Where Temple's bound loses for ¹A₁, ³B₂ and ¹B₂ in Li₂H⁵⁺ (isosceles triangle with apex angle 120°, R = 2 bohr)

Two electrons move in the continuum around fixed nuclei: Li(1) and Li(2) are each a distance R from H, at an angle of 120°, where R = 2. In atomic units Ĥ = h₁ + h₂ + 1/r₁₂, with h = −∇²/2 − 3/r_Li(1) − 1/r_H − 3/r_Li(2). Energies omit the nuclear repulsion, 2·3/2 + 9/3.464 ≈ 5.598. The point group is C2v, with Li(1) at (0, 1.73, −0.14), H at (0, 0, 0.86) and Li(2) at (0, −1.73, −0.14). In each of the sectors ¹A₁ (totally symmetric), ³B₂ (transforming like y) and ¹B₂, the levels are E₀ ≤ E₁ ≤ …, with each multiplet counted once. How is a trial function's residual spread over kinetic energy, and what does weighting it gain?

Bounds are rounded outwards (lower ones and ρ down, upper ones up), and gaps and percentages come from the printed numbers. Gaps, w and w·m are rounded up, and shares of ‖r‖² down.

Certified lower bounds on the levels of h include −5.879 (1a₁), −5.872 (1b₂), −3.384 (2a₁) and −2.636 (3a₁). Their sums bound the levels of Ĥ, as the repulsion is positive. Bazley's projection, 1/r₁₂ ≥ (Q r₁₂ Q)⁻¹ with Q spanned by the pairs of 35 orbitals, restores part of it:

sector | some low configurations without repulsion | Bazley's E₀ ≥ | Bazley's E₁ ≥
¹A₁ | (1a₁)² −11.758, (1b₂)² −11.744, 1a₁ 2a₁ −9.263 | −11.458 | −10.202
³B₂ | 1a₁ 1b₂ −11.751, 1b₂ 2a₁ −9.256, 1b₂ 3a₁ −8.508 | −11.458 | −8.755
¹B₂ | 1a₁ 1b₂ −11.751, 1b₂ 2a₁ −9.256, 1b₂ 3a₁ −8.508 | −10.202 | −8.725

For a normalized ψ of K symmetrized correlated Gaussians, λ = ⟨Ĥ⟩ is an upper bound and r = (Ĥ − λ)ψ is the residual. If λ < ρ ≤ E₁, then (Ĥ − E₀)(Ĥ − ρ) ≥ 0, which gives Temple's E₀ ≥ λ − ‖r‖²/(ρ − λ). Even with half its kinetic energy, h is certified to stay above −12.9. So with T the electrons' kinetic energy and any s > 0, Ĥ + c ≥ (T + s)/2 for c = 25.8 + s/2. Dividing the product by Ĥ + c discounts the residual's short wavelengths, and gives the weighted bound E₀ ≥ λ − μ(ρ + c)/(ρ − λ) for a certified μ ≥ 2⟨r|(T + s)⁻¹|r⟩. Both norms are rounded up far enough to cover the rounding of λ.

Both norms come from m(t) = ⟨r|exp(−tT)|r⟩, in which kinetic energies above about 1/t are damped: ‖r‖² = m(0), and μ must be at least 2∫exp(−st)m(t)dt over t > 0. That integrand is convex, so trapezoids overestimate it, and any μ ≥ Σ w·m will do. The weight w is exp(−st) times the lengths of the intervals beside t, with 2/s for the unbounded one. Each sector's first table has m for several bases, and that sum for the largest, all rounded up. Its second compares some smaller bases' gaps with their error, estimated by the height δ of their λ above the best one.

¹A₁ has ρ = −10.202, s = 5 and c = 28.3:

t | m, K = 8 | m, K = 32 | m, K = 128 | w | w·m
0 | 9.38 | 1.67 | 0.411 | 2.00×10⁻⁷ | 8.22×10⁻⁸
2×10⁻⁷ | not computed | not computed | 0.0553 | 1.00×10⁻⁶ | 5.53×10⁻⁸
1×10⁻⁶ | not computed | not computed | 0.00754 | 4.80×10⁻⁶ | 3.62×10⁻⁸
5×10⁻⁶ | not computed | 0.211 | 0.00159 | 1.90×10⁻⁵ | 3.03×10⁻⁸
2×10⁻⁵ | not computed | 0.0772 | 0.000515 | 9.50×10⁻⁵ | 4.90×10⁻⁸
0.0001 | 1.82 | 0.0188 | 0.000143 | 0.000480 | 6.87×10⁻⁸
0.0005 | 0.591 | 0.00458 | 4.77×10⁻⁵ | 0.00190 | 9.07×10⁻⁸
0.002 | 0.197 | 0.00145 | 1.73×10⁻⁵ | 0.00941 | 1.63×10⁻⁷
0.01 | 0.0339 | 0.000348 | 3.48×10⁻⁶ | 0.0457 | 1.60×10⁻⁷
0.05 | 0.00615 | 7.53×10⁻⁵ | 4.83×10⁻⁷ | 0.148 | 7.15×10⁻⁸
0.2 | 0.00186 | 1.50×10⁻⁵ | 6.28×10⁻⁸ | 0.203 | 1.28×10⁻⁸

The sum is at most 8.20×10⁻⁷. With μ = 8.20×10⁻⁷ and λ = −11.4537309 the gap is 8.20×10⁻⁷·18.098/1.2517309 ≤ 0.0000119, against Temple's 0.411/1.2517309 ≤ 0.329. So E₀ ∈ [−11.4537428, −11.4537309].

K | λ | δ | ‖r‖² | μ | Temple gap/δ | weighted gap/δ
1 | −10.596 | 0.858 | 50.1 | 1.52 | 148 | 81
2 | −11.258 | 0.196 | 43.6 | 0.425 | 211 | 37
4 | −11.408 | 0.0457 | 29.2 | 0.106 | 530 | 35
8 | −11.4502 | 0.00353 | 9.38 | 0.00765 | 2129 | 31

³B₂ has ρ = −8.755, s = 5 and c = 28.3:

t | m, K = 8 | m, K = 32 | m, K = 128 | w | w·m
0 | 9.37 | 1.63 | 0.387 | 2.00×10⁻⁷ | 7.74×10⁻⁸
2×10⁻⁷ | not computed | not computed | 0.0455 | 1.00×10⁻⁶ | 4.55×10⁻⁸
1×10⁻⁶ | not computed | not computed | 0.00529 | 4.80×10⁻⁶ | 2.54×10⁻⁸
5×10⁻⁶ | not computed | 0.161 | 0.000994 | 1.90×10⁻⁵ | 1.89×10⁻⁸
2×10⁻⁵ | not computed | 0.0523 | 0.000395 | 9.50×10⁻⁵ | 3.76×10⁻⁸
0.0001 | 1.82 | 0.0159 | 0.000131 | 0.000480 | 6.29×10⁻⁸
0.0005 | 0.590 | 0.00383 | 4.68×10⁻⁵ | 0.00190 | 8.90×10⁻⁸
0.002 | 0.197 | 0.00112 | 1.67×10⁻⁵ | 0.00941 | 1.58×10⁻⁷
0.01 | 0.0338 | 0.000277 | 3.25×10⁻⁶ | 0.0457 | 1.49×10⁻⁷
0.05 | 0.00612 | 6.87×10⁻⁵ | 3.74×10⁻⁷ | 0.148 | 5.54×10⁻⁸
0.2 | 0.00181 | 1.52×10⁻⁵ | 4.07×10⁻⁸ | 0.203 | 8.27×10⁻⁹

The sum is at most 7.28×10⁻⁷. With μ = 7.28×10⁻⁷ and λ = −11.45368716 the gap is 7.28×10⁻⁷·19.545/2.69868716 ≤ 0.00000528, against Temple's 0.387/2.69868716 ≤ 0.144. So E₀ ∈ [−11.45369244, −11.45368716].

K | λ | δ | ‖r‖² | μ | Temple gap/δ | weighted gap/δ
2 | −11.258 | 0.196 | 43.6 | 0.425 | 89 | 17
4 | −11.408 | 0.0457 | 29.2 | 0.106 | 241 | 17
8 | −11.4502 | 0.00349 | 9.37 | 0.00762 | 996 | 16
16 | −11.45335 | 0.000337 | 4.02 | 0.000744 | 4421 | 16
32 | −11.453660 | 2.72×10⁻⁵ | 1.63 | 6.76×10⁻⁵ | 22206 | 18

¹B₂ has ρ = −8.725, s = 5 and c = 28.3:

t | m, K = 16 | m, K = 64 | m, K = 256 | w | w·m
0 | 5.90 | 1.14 | 0.282 | 2.00×10⁻⁷ | 5.64×10⁻⁸
2×10⁻⁷ | not computed | not computed | 0.0308 | 1.00×10⁻⁶ | 3.08×10⁻⁸
1×10⁻⁶ | not computed | not computed | 0.00489 | 4.80×10⁻⁶ | 2.35×10⁻⁸
5×10⁻⁶ | not computed | 0.106 | 0.00111 | 1.90×10⁻⁵ | 2.11×10⁻⁸
2×10⁻⁵ | not computed | 0.0389 | 0.000441 | 9.50×10⁻⁵ | 4.19×10⁻⁸
0.0001 | 0.777 | 0.0117 | 0.000157 | 0.000480 | 7.54×10⁻⁸
0.0005 | 0.271 | 0.00350 | 6.06×10⁻⁵ | 0.00190 | 1.16×10⁻⁷
0.002 | 0.0999 | 0.00109 | 2.56×10⁻⁵ | 0.00941 | 2.41×10⁻⁷
0.01 | 0.0210 | 0.000238 | 6.57×10⁻⁶ | 0.0457 | 3.01×10⁻⁷
0.05 | 0.00430 | 4.73×10⁻⁵ | 9.52×10⁻⁷ | 0.148 | 1.41×10⁻⁷
0.2 | 0.000969 | 8.05×10⁻⁶ | 1.05×10⁻⁷ | 0.203 | 2.14×10⁻⁸

The sum is at most 1.07×10⁻⁶. With μ = 1.07×10⁻⁶ and λ = −10.0415264 the gap is 1.07×10⁻⁶·19.575/1.3165264 ≤ 0.0000160, against Temple's 0.282/1.3165264 ≤ 0.215. So E₀ ∈ [−10.0415424, −10.0415264].

K | λ | δ | ‖r‖² | μ | Temple gap/δ | weighted gap/δ
2 | −9.839 | 0.203 | 35.7 | 0.400 | 158 | 35
4 | −9.989 | 0.0525 | 23.1 | 0.111 | 348 | 33
8 | −10.029 | 0.0125 | 13.1 | 0.0271 | 804 | 33
16 | −10.0396 | 0.00193 | 5.90 | 0.00422 | 2325 | 33
32 | −10.04131 | 0.000216 | 2.56 | 0.000484 | 9004 | 33

At most 2.72 m(t) of ‖r‖² can lie at kinetic energies T < 1/t, so the rest lies higher. That share is shown for the largest basis, using a lower bound on its ‖r‖². The table also gives the factors by which the error and the two norms fall as K grows, and the enclosure's width relative to the ionization energy (the ion's ground energy, from a separate trial function, less this level's upper bound: −5.877 + 11.453 = 5.576 for ¹A₁, −5.877 + 11.453 = 5.576 for ³B₂, −5.877 + 10.041 = 4.164 for ¹B₂).

sector | share of ‖r‖² | K | δ falls by | μ by | ‖r‖² by | width | seconds for the largest basis
¹A₁ | 1 − 2.72·0.00754/0.409 ≥ 94% at T > 1000000 | 2 → 8 | 56 | 56 | 4.6 | 0.00021% | 21
³B₂ | 1 − 2.72·0.00529/0.386 ≥ 96% at T > 1000000 | 8 → 32 | 128 | 113 | 5.7 | 0.000095% | 21
¹B₂ | 1 − 2.72·0.0308/0.280 ≥ 70% at T > 5000000 | 8 → 32 | 58 | 56 | 5.1 | 0.00038% | 71